Contact forces on a line: energy bounds for AAB, ABB and AABB with masses 3 : 1

Particles on a continuous line, at zero total momentum, have H = Σpᵢ²/2mᵢ − Σgᵢⱼ δ(xᵢ − xⱼ), with ħ = 1, masses m_A = 3 and m_B = 1, and couplings g_AA = 2, g_AB = 4 and g_BB = −1. Like particles are bosons. Bound the bottom E of the spectrum of AAB, ABB and AABB, and test its stability.

Bounds given as decimals are rounded outwards (lower ones down, upper ones up), and decimal values of ε down. Percentages come from the printed numbers.

Pairs. If the kinetic energy is shared out as Σaᵢⱼpᵢⱼ², with pᵢⱼ conjugate to xᵢ − xⱼ, each attractive pair contributes at least −g²/4a. With μ the reduced mass, the naive a = 1/[2μ(N − 1)], for N particles, drops the pairs' overall motion, and Hall and Post's a = (mᵢ + mⱼ)/(2μΣm) does not. Their optimized version also mixes spectators' momenta into each pᵢⱼ (particles are numbered alphabetically). Percentages are gaps to the best upper bound, relative to its size.
For AAB, the attractive pairs AA and AB get a = (1/6, 1/3) and E ≥ −6 + 2 × (−12) = −30 (48%), or a = (2/7, 8/21) and E ≥ −7/2 + 2 × (−21/2) = −49/2 (21%). With p₁₂ = (p₁ − p₂)/2 and p₁₃ = (p₁ − p₃)/2 + (1/9)p₂, the shares can be a = (0.1973, 0.4494), rounded down, and E ≥ −22.87 (13%).
For ABB, the attractive pairs AB get a = 1/3 and E ≥ 2 × (−12) = −24 (126%), or a = 8/15 and E ≥ 2 × (−15/2) = −15 (42%). With p₁₂ = (p₁ − p₂)/2 + (22/59)p₃, the shares can be a = 0.6559, rounded down, and E ≥ −12.20 (15%).
For AABB, the attractive pairs AA and AB get a = (1/9, 2/9) and E ≥ −9 + 4 × (−18) = −81 (122%), or a = (1/4, 1/3) and E ≥ −4 + 4 × (−12) = −52 (42%). With p₁₂ = (p₁ − p₂)/2 and p₁₃ = (p₁ − p₃)/2 + (61/340)p₂ + (19/68)p₄, the shares can be a = (0.1641, 0.4115), rounded down, and E ≥ −44.98 (23%).

Orderings. Cut space into the orderings of the particles, and split each contact's g into shares y and y′ for the two orderings that meet there. In one ordering, give the particles numbers u that step up by y from left to right. Completing the squares |∂ᵢΨ + 2mᵢuᵢΨ|², with Σmu shifted to 0, absorbs those shares and leaves the energy ε = −2[Σmu² − (Σmu)²/Σm], so E ≥ min ε. One choice is y = g/2. Another is Barta's, 2mᵢuᵢ = −∂ᵢ ln ψ for ψ = exp(−Σκᵢⱼ|xᵢ − xⱼ|) with κ = μg, and then ε is ψ's local energy. Mirror images are counted together.
For AAB, κ = 3 (AA) and 3 (AB).
ordering | ε for y = g/2 | 2mu from ψ | its ε
AAB | −96/7 | −6, 0, 6 | −24
ABA | −48 | −6, 0, 6 | −12
Halving is limited by ABA, where u = (0, 2, 4) and E ≥ −2[52 − 14²/7] = −48 (137%). Barta's choice is limited by AAB, and gives E ≥ −24 (19%).
For ABB, κ = 3 (AB) and −1/2 (BB).
ordering | ε for y = g/2 | 2mu from ψ | its ε
ABB | −38/5 | −6, 7/2, 5/2 | −61/4
BAB | −16 | −5/2, 0, 5/2 | −25/4
Halving is limited by BAB, where u = (0, 2, 4) and E ≥ −2[28 − 10²/5] = −16 (51%). Barta's choice is limited by ABB, and gives E ≥ −61/4 (44%).
For AABB, κ = 3 (AA), 3 (AB) and −1/2 (BB).
ordering | ε for y = g/2 | 2mu from ψ | its ε
AABB | −295/16 | −9, −3, 13/2, 11/2 | −205/4
ABAB | −76 | −9, 1/2, 3, 11/2 | −121/4
ABBA | −37 | −9, 1/2, −1/2, 9 | −109/4
BAAB | −28 | −11/2, −3, 3, 11/2 | −133/4
Halving is limited by ABAB, where u = (0, 2, 4, 6) and E ≥ −2[88 − 20²/8] = −76 (108%). Barta's choice is limited by AABB, and gives E ≥ −205/4 (40%).

Best shares. Maximizing min ε, with y + y′ ≥ g at each contact, is a convex problem, whose solution is rounded here. The last column compares its multipliers with the orderings' probabilities in the best one-term trial state, each rounded so that they add up to 1. For AAB:
ordering | y | ε | probability
AAB | 1, 2.69 | −20.45 | 0.741 / 0.699
ABA | 1.31, 1.31 | −20.60 | 0.259 / 0.301
So E ≥ −20.60, and with six decimals in y, E ≥ −20.49 (1.2%, 0.05 s).
For ABB:
ordering | y | ε | probability
ABB | 2.35, −0.5 | −10.84 | 0.566 / 0.500
BAB | 1.65, 1.65 | −10.89 | 0.434 / 0.500
So E ≥ −10.89, and with six decimals in y, E ≥ −10.86 (2.5%, 0.01 s).
For AABB:
ordering | y | ε | probability
AABB | 1, 3.1, −0.5 | −36.92 | 0.326 / 0.281
ABAB | 1.59, 0.9, 2 | −36.68 | 0.315 / 0.336
ABBA | 2, −0.5, 2 | −37.00 | 0.084 / 0.099
BAAB | 2.41, 1, 2.41 | −36.88 | 0.275 / 0.284
So E ≥ −37.00, and with six decimals in y, E ≥ −36.84 (0.93%, 0.02 s).

Upper bounds. The state exp(−Σ c × gap between neighbours) is continuous if each rate c depends only on the two groups that the gap separates, and an ordering then has weight Π1/c, as does its mirror image.
For AAB, ψ has c = 6 (A|AB) and 6 (B|AA), and the weighted mean of its ε gives E ≤ −20. Rates (6.5, 5.6) give −20.18, and a sum of six such terms gives −20.24 (0.2 s).
For ABB, ψ has c = 6 (A|BB) and 5/2 (B|AB), and the weighted mean of its ε gives E ≤ −455/44. Rates (5.6, 2.8) give −10.54, and a sum of six such terms gives −10.60 (0.3 s).
For AABB, ψ has c = 9 (A|ABB), 11/2 (B|AAB), 12 (AA|BB) and 17/2 (AB|AB), and the weighted mean of its ε gives E ≤ −36.04. Rates (9.3, 5.5, 11, 9.2) give −36.35, and a sum of six such terms gives −36.50 (1.7 s).

Result. The same method bounds the fragments, whose energies are the break-up thresholds. For AAB, −20.49 ≤ E ≤ −20.24. The thresholds obey E(AB) ≥ −6 and E(AA) ≥ −3, so AAB is stable by at least 14. For ABB, −10.86 ≤ E ≤ −10.60. The thresholds obey E(AB) ≥ −6 and E(BB) ≥ 0, so ABB is stable by at least 4.6. For AABB, −36.84 ≤ E ≤ −36.50. The thresholds obey E(AAB) ≥ −20.49, E(AB) + E(AB) ≥ −12.00, E(ABB) ≥ −10.86 and E(BB) + E(AA) ≥ −3.00, so AABB is stable by at least 16.